Magnetization curves of an Ising model on the stuffed honeycomb lattice, with J₁, J₁′, J₂ and J₂′

The infinite stuffed honeycomb lattice consists of the integer points (x, y), of type A where x − y is divisible by 3 and B elsewhere, with metric R² = x² + xy + y². Each site has a spin σ = ±1, and H = Σ J σᵢσⱼ, counting each pair once, with couplings labelled by symmetry class.

class | R² | example | pairs per site
1 | 1 | (0,0) to (1,0), A–B | 2
1′ | 1 | (1,0) to (0,1), B–B | 1
2 | 3 | (2,0) to (0,1), B–B | 2
2′ | 3 | (0,0) to (1,1), A–A | 1

Bound the least energy per site E₀ at each magnetization M from 0 to 1, for (J₁, J₁′, J₂, J₂′) = (20, 5, 3, 6), (5, 5, −1, 1), (4, 3, 1, 1), (3, 1, 2, 3) and (20, 7, 13, 1).

With spatial averages M = ⟨σ⟩ and C = ⟨σᵢσⱼ⟩, the energy per site is E = 2J₁C₁ + J₁′C₁′ + 2J₂C₂ + J₂′C₂′. An inequality that holds in every state of a small cluster can be averaged over all the cluster's symmetry images. That makes it a linear constraint on these moments in any configuration, periodic or not. Below, a, b, c, … are the values on a cluster's sites, in order, and brackets give the classes of their pairs. Coexisting domains of two structures attain the chord between their points (M, E). Kanamori's method proves a chord to be E₀ by writing E minus the chord as a sum of nonnegative terms. Overall M = (M_A + 2M_B)/3.

For (20, 5, 3, 6), E = 40C₁ + 5C₁′ + 6C₂ + 6C₂′. A search of periodic cells suggests these structures, with moments (M_A, M_B, C₁, C₁′, C₂, C₂′):
I: σ = +1 on type A and σ = −1 on type B; (1, −1, −1, 1, 1, 1); M = −1/3, E = −23
II: σ = −1 on type A and σ = +1 on type B; (−1, 1, −1, 1, 1, 1); M = 1/3, E = −23
III: σ = −1 only at (0,0), (2,2), with periods (3,0), (0,3) (9-site √3×√3 cell); (−1/3, 1, −1/3, 1, 1, −1/3); M = 5/9, E = −13/3
IV: σ = −1 only at (0,0), with periods (3,0), (0,3) (9-site √3×√3 cell); (1/3, 1, 1/3, 1, 1, −1/3); M = 7/9, E = 67/3
V: σ = +1 everywhere; (1, 1, 1, 1, 1, 1); M = 1, E = 57

On the triangle a (0,0), b (1,0), c (1,1) [types ABA; ab, bc in class 1; ac in 2′], ⟨(a+b+c)²⟩ = 3 + 4C₁ + 2C₂′ ≥ 1, as the sum is odd, so L₁ = 1 + 2C₁ + C₂′ ≥ 0.
On the triangle a (−1,0), b (0,0), c (0,1) [types BAB; ab, bc in 1; ac in 2], (a+b+c)² ≥ 1 gives L₂ = 1 + 2C₁ + C₂ ≥ 0.
On (0,0), (1,0), (0,1) [types ABB; ab, ac in 1; bc in 1′], (a+b+c)² ≥ 1 gives L₃ = 1 + 2C₁ + C₁′ ≥ 0.
Chord I–II is exact, as E + 23 = 6L₁ + 6L₂ + 5L₃ + 6(1 + C₁) ≥ 0.
On (0,0), (1,0) [types AB; in class 1], L₄ = ⟨(1−a)(1−b)⟩ = 1 − M_A − M_B + C₁ ≥ 0.
On (2,0), (0,1) [types BB; in class 2], L₅ = ⟨(1−a)(1−b)⟩ = 1 − 2M_B + C₂ ≥ 0.
On (1,0), (0,1) [types BB; in class 1′], L₆ = ⟨(1−a)(1−b)⟩ = 1 − 2M_B + C₁′ ≥ 0.
Chord II–III is exact, as E − (84M − 51) = 6L₁ + 28L₄ + 6L₅ + 5L₆ + 6(1 − M_B) ≥ 0.
On (2,−1), (0,0), (1,1) [types AAA; all pairs in class 2′], (a+b+c)² ≥ 1 gives L₇ = 1 + 3C₂′ ≥ 0.
Chord III–IV is exact, as E − (120M − 71) = 40L₄ + 6L₅ + 5L₆ + 2L₇ + 18(1 − M_B) ≥ 0.
On (0,0), (1,1) [types AA; in class 2′], L₈ = ⟨(1−a)(1−b)⟩ = 1 − 2M_A + C₂′ ≥ 0.
Chord IV–V is exact, as E − (156M − 99) = 40L₄ + 6L₅ + 5L₆ + 6L₈ + 42(1 − M_B) ≥ 0.

So in a field, with energy E − hM, M = 1/3 for 0 < h < 84, M = 5/9 for 84 < h < 120, M = 7/9 for 120 < h < 156 and M = 1 for h > 156. A linear program at fixed M also bounds E₀, starting from the range that the one-site moments leave each term alone (Fréchet's inequalities). The table gives its bound at the M of II, III and IV as larger clusters are admitted, and the worst gap there, relative to the 88/3 by which II beats a random arrangement with the same M, which has E = 19/3.

M | 1/3 | 5/9 | 7/9 | gap
each term alone (Fréchet) | −26 | −16/3 | 67/3 | 10%
plus L on ≤ 3 sites | −23 | −13/3 | 67/3 | 0

For (5, 5, −1, 1), E = 10C₁ + 5C₁′ − 2C₂ + C₂′. The candidates are:
VI: σ = −1 only where x − y ≡ 0, 2, 5 mod 6 (6-site cell); (0, 0, 0, −1, 1, −1/3); M = 0, E = −22/3
VII: σ = −1 only at (0,0), (1,0), (2,1), (0,2), with periods (3,0), (0,3) (9-site √3×√3 cell); (1/3, 0, 0, −1, 1, −1/3); M = 1/9, E = −22/3
II: M = 1/3, E = −6
III: M = 5/9, E = −2/3
IV: M = 7/9, E = 6
V: M = 1, E = 14

Chord VI–VII is exact, as E + 22/3 = 5L₃ + (1/3)L₇ + 2(1 − C₂) ≥ 0.
On the rhombus a (0,0), b (1,0), c (0,1), d (1,1) [types ABBA; ab, ac, bd, cd in 1; bc in 1′; ad in 2′], ⟨(a+b+c+d−1)²⟩ = 5 − 4M_A − 4M_B + 8C₁ + 2C₁′ + 2C₂′ ≥ 1, so L₉ = 2 − 2M_A − 2M_B + 4C₁ + C₁′ + C₂′ ≥ 0.
Chord VII–II is exact, as E − (6M − 8) = 3L₃ + L₆ + L₉ + 2(1 − C₂) ≥ 0.
Chord II–III is exact, as E − (24M − 14) = 6L₄ + 4L₆ + L₉ + 2(1 − C₂) ≥ 0.
Chord III–IV is exact, as E − (30M − 52/3) = 10L₄ + 5L₆ + (1/3)L₇ + 2(1 − C₂) ≥ 0.
Chord IV–V is exact, as E − (36M − 22) = 10L₄ + 5L₆ + L₈ + 4(1 − M_B) + 2(1 − C₂) ≥ 0.
So M = 1/9 for 0 < h < 6, M = 1/3 for 6 < h < 24, M = 5/9 for 24 < h < 30, M = 7/9 for 30 < h < 36 and M = 1 for h > 36. At M = 1/3 the linear program's bound, with Fréchet's inequalities always kept, drops from −6 to −22/3 without L₉. No other single L matters there.

For (4, 3, 1, 1), E = 8C₁ + 3C₁′ + 2C₂ + C₂′. The candidates are:
VIII: σ = −1 only where x + y ≡ 0 mod 2 (6-site cell); (0, 0, −1/3, −1/3, −1/3, −1/3); M = 0, E = −14/3
II: M = 1/3, E = −2
IX: σ = −1 only at (0,0), (2,0), (0,2), with periods (2,2), (−2,4) (12-site 2×2 cell); (1/2, 1/2, 0, 0, 0, 0); M = 1/2, E = 0
IV: M = 7/9, E = 22/3
V: M = 1, E = 14

On the centred triangle a (1,−1), b (−1,0), c (0,0), d (0,1) [types BBAB; ac, bc, cd in 1; ab, ad, bd in 2], ⟨(a+b+c+d−1)²⟩ = 5 − 2M_A − 6M_B + 6C₁ + 6C₂ ≥ 1, so L₁₀ = 2 − M_A − 3M_B + 3C₁ + 3C₂ ≥ 0.
On the rhombus a (0,0), b (1,0), c (−1,1), d (0,1) [types ABBB; ab, ac, ad in 1; bd, cd in 1′; bc in 2], ⟨(a+b+c+d−1)²⟩ = 5 − 2M_A − 6M_B + 6C₁ + 4C₁′ + 2C₂ ≥ 1, so L₁₁ = 2 − M_A − 3M_B + 3C₁ + 2C₁′ + C₂ ≥ 0.
Chord VIII–II is exact, as E − (8M − 14/3) = (1/3)L₁ + (1/3)L₃ + (2/3)L₉ + (1/3)L₁₀ + L₁₁ ≥ 0.
Chord II–IX is exact, as E − (12M − 6) = L₄ + L₆ + L₉ + (1/2)L₁₀ + (1/2)L₁₁ ≥ 0.
On the centred triangle a (2,−1), b (0,0), c (1,0), d (1,1) [types AABA; ac, bc, cd in 1; ab, ad, bd in 2′], ⟨(a+b+c+d−1)²⟩ = 5 − 6M_A − 2M_B + 6C₁ + 6C₂′ ≥ 1, so L₁₂ = 2 − 3M_A − M_B + 3C₁ + 3C₂′ ≥ 0.
Chord IX–IV is exact, as E − ((132/5)M − 66/5) = (37/5)L₄ + 2L₅ + 3L₆ + (2/5)L₈ + (1/5)L₁₂ ≥ 0.
Chord IV–V is exact, as E − (30M − 16) = 8L₄ + 2L₅ + 3L₆ + L₈ + 2(1 − M_B) ≥ 0.
So M = 0 for 0 < h < 8, M = 1/3 for 8 < h < 12, M = 1/2 for 12 < h < 132/5, M = 7/9 for 132/5 < h < 30 and M = 1 for h > 30. At M = 0 the linear program's bound drops from −14/3 to −19/4 without L₁₁. No other single L matters there.

For (3, 1, 2, 3), E = 6C₁ + C₁′ + 4C₂ + 3C₂′. The candidates are:
VIII: M = 0, E = −14/3
X: σ = −1 only at (0,0), (0,1), (2,1), (0,3), with periods (2,2), (−2,4) (12-site 2×2 cell); (0, 1/2, −1/6, 0, 0, −1/3); M = 1/3, E = −2
IX: M = 1/2, E = 0
IV: M = 7/9, E = 6
V: M = 1, E = 14

Chord VIII–X is exact, as E − (8M − 14/3) = (2/3)L₇ + (7/6)L₁₀ + (1/2)L₁₁ + (1/3)L₁₂ ≥ 0.
Chord X–IX is exact, as E − (12M − 6) = L₅ + L₆ + L₁₀ + L₁₂ ≥ 0.
Chord IX–IV is exact, as E − ((108/5)M − 54/5) = (18/5)L₄ + 4L₅ + L₆ + (3/5)L₈ + (4/5)L₁₂ ≥ 0.
Chord IV–V is exact, as E − (36M − 22) = 6L₄ + 4L₅ + L₆ + 3L₈ + 8(1 − M_B) ≥ 0.
So M = 0 for 0 < h < 8, M = 1/3 for 8 < h < 12, M = 1/2 for 12 < h < 108/5, M = 7/9 for 108/5 < h < 36 and M = 1 for h > 36. At M = 0 the linear program's bound drops from −14/3 to −6 without L₇, −11/2 without L₁₀, −29/6 without L₁₁ and −130/27 without L₁₂. No other single L matters there.

For (20, 7, 13, 1), E = 40C₁ + 7C₁′ + 26C₂ + C₂′. The candidates are:
VIII: M = 0, E = −74/3
XI: σ = −1 only where 4x − y ≡ 0, 2, 5, 7, 8, 10, 13 mod 15 (15-site cell); (3/5, −1/5, −1/3, −1/15, −1/3, 1/5); M = 1/15, E = −334/15
XII: σ = −1 only where x − y ≡ 1, 5 mod 6 (6-site cell); (1, 0, 0, −1/3, −1/3, 1); M = 1/3, E = −10
IX: M = 1/2, E = 0
XIII: σ = −1 only at (0,1), (0,2), with periods (3,0), (0,3) (9-site √3×√3 cell); (1, 1/3, 1/3, 1/9, −1/3, 1); M = 5/9, E = 58/9
XIV: σ = −1 only at (0,1), (2,1), with periods (2,2), (−2,4) (12-site 2×2 cell); (1, 1/2, 1/2, 0, 0, 1); M = 2/3, E = 21
V: M = 1, E = 74

On (2,0), (0,1), (1,2) [types BBB; all pairs in class 2], (a+b+c)² ≥ 1 gives L₁₃ = 1 + 3C₂ ≥ 0.
On the centred hexagon a (1,−1), b (2,−1), c (0,0), d (1,0), e (2,0), f (0,1), g (1,1) [types BAABBBA], add these lines, whose means follow the arrows:
  −(b + c + g) → −3M_A
  −(a + e + f) − 2d → −5M_B
  ab + ac + bd + be + cd + cf + dg + eg + fg → 9C₁
  ad + de + df → 3C₁′
  ae + af + ef → 3C₂
Over 2⁷ states the least sum is −5, so L₁₄ = 5 − 3M_A − 5M_B + 9C₁ + 3C₁′ + 3C₂ ≥ 0.
Chord VIII–XI is exact, as E − (36M − 74/3) = 3L₂ + L₉ + 4L₁₀ + (5/3)L₁₃ + 2L₁₄ ≥ 0.
Chord XI–XII is exact, as E − (46M − 76/3) = L₈ + (19/3)L₁₀ + (7/3)L₁₄ ≥ 0.
Chord XII–IX is exact, as E − (60M − 30) = 7L₄ + L₈ + (15/2)L₁₀ + (7/2)L₁₁ ≥ 0.
On the centred triangle a (1,−1), b (1,0), c (2,0), d (0,1) [types BBBB; ab, bc, bd in 1′; ac, ad, cd in 2], ⟨(a+b+c+d−1)²⟩ = 5 − 8M_B + 6C₁′ + 6C₂ ≥ 1, so L₁₅ = 2 − 4M_B + 3C₁′ + 3C₂ ≥ 0.
Chord IX–XIII is exact, as E − (116M − 58) = 35L₄ + 14L₅ + L₈ + (5/3)L₁₀ + (7/3)L₁₅ ≥ 0.
Chord XIII–XIV is exact, as E − (131M − 199/3) = 40L₄ + 19L₅ + L₈ + (7/3)L₁₅ + (5/3)(1 − M_A) ≥ 0.
Chord XIV–V is exact, as E − (159M − 85) = 40L₄ + 26L₅ + 7L₆ + L₈ + 11(1 − M_A) ≥ 0.
So M = 0 for 0 < h < 36, M = 1/15 for 36 < h < 46, M = 1/3 for 46 < h < 60, M = 1/2 for 60 < h < 116, M = 5/9 for 116 < h < 131, M = 2/3 for 131 < h < 159 and M = 1 for h > 159. At M = 0 the linear program's bound drops from −74/3 to −76/3 without L₂ and −76/3 without L₁₃. No other single L matters there.

The searches whose results were kept took 0.2 s, with candidate clusters and inequalities already listed.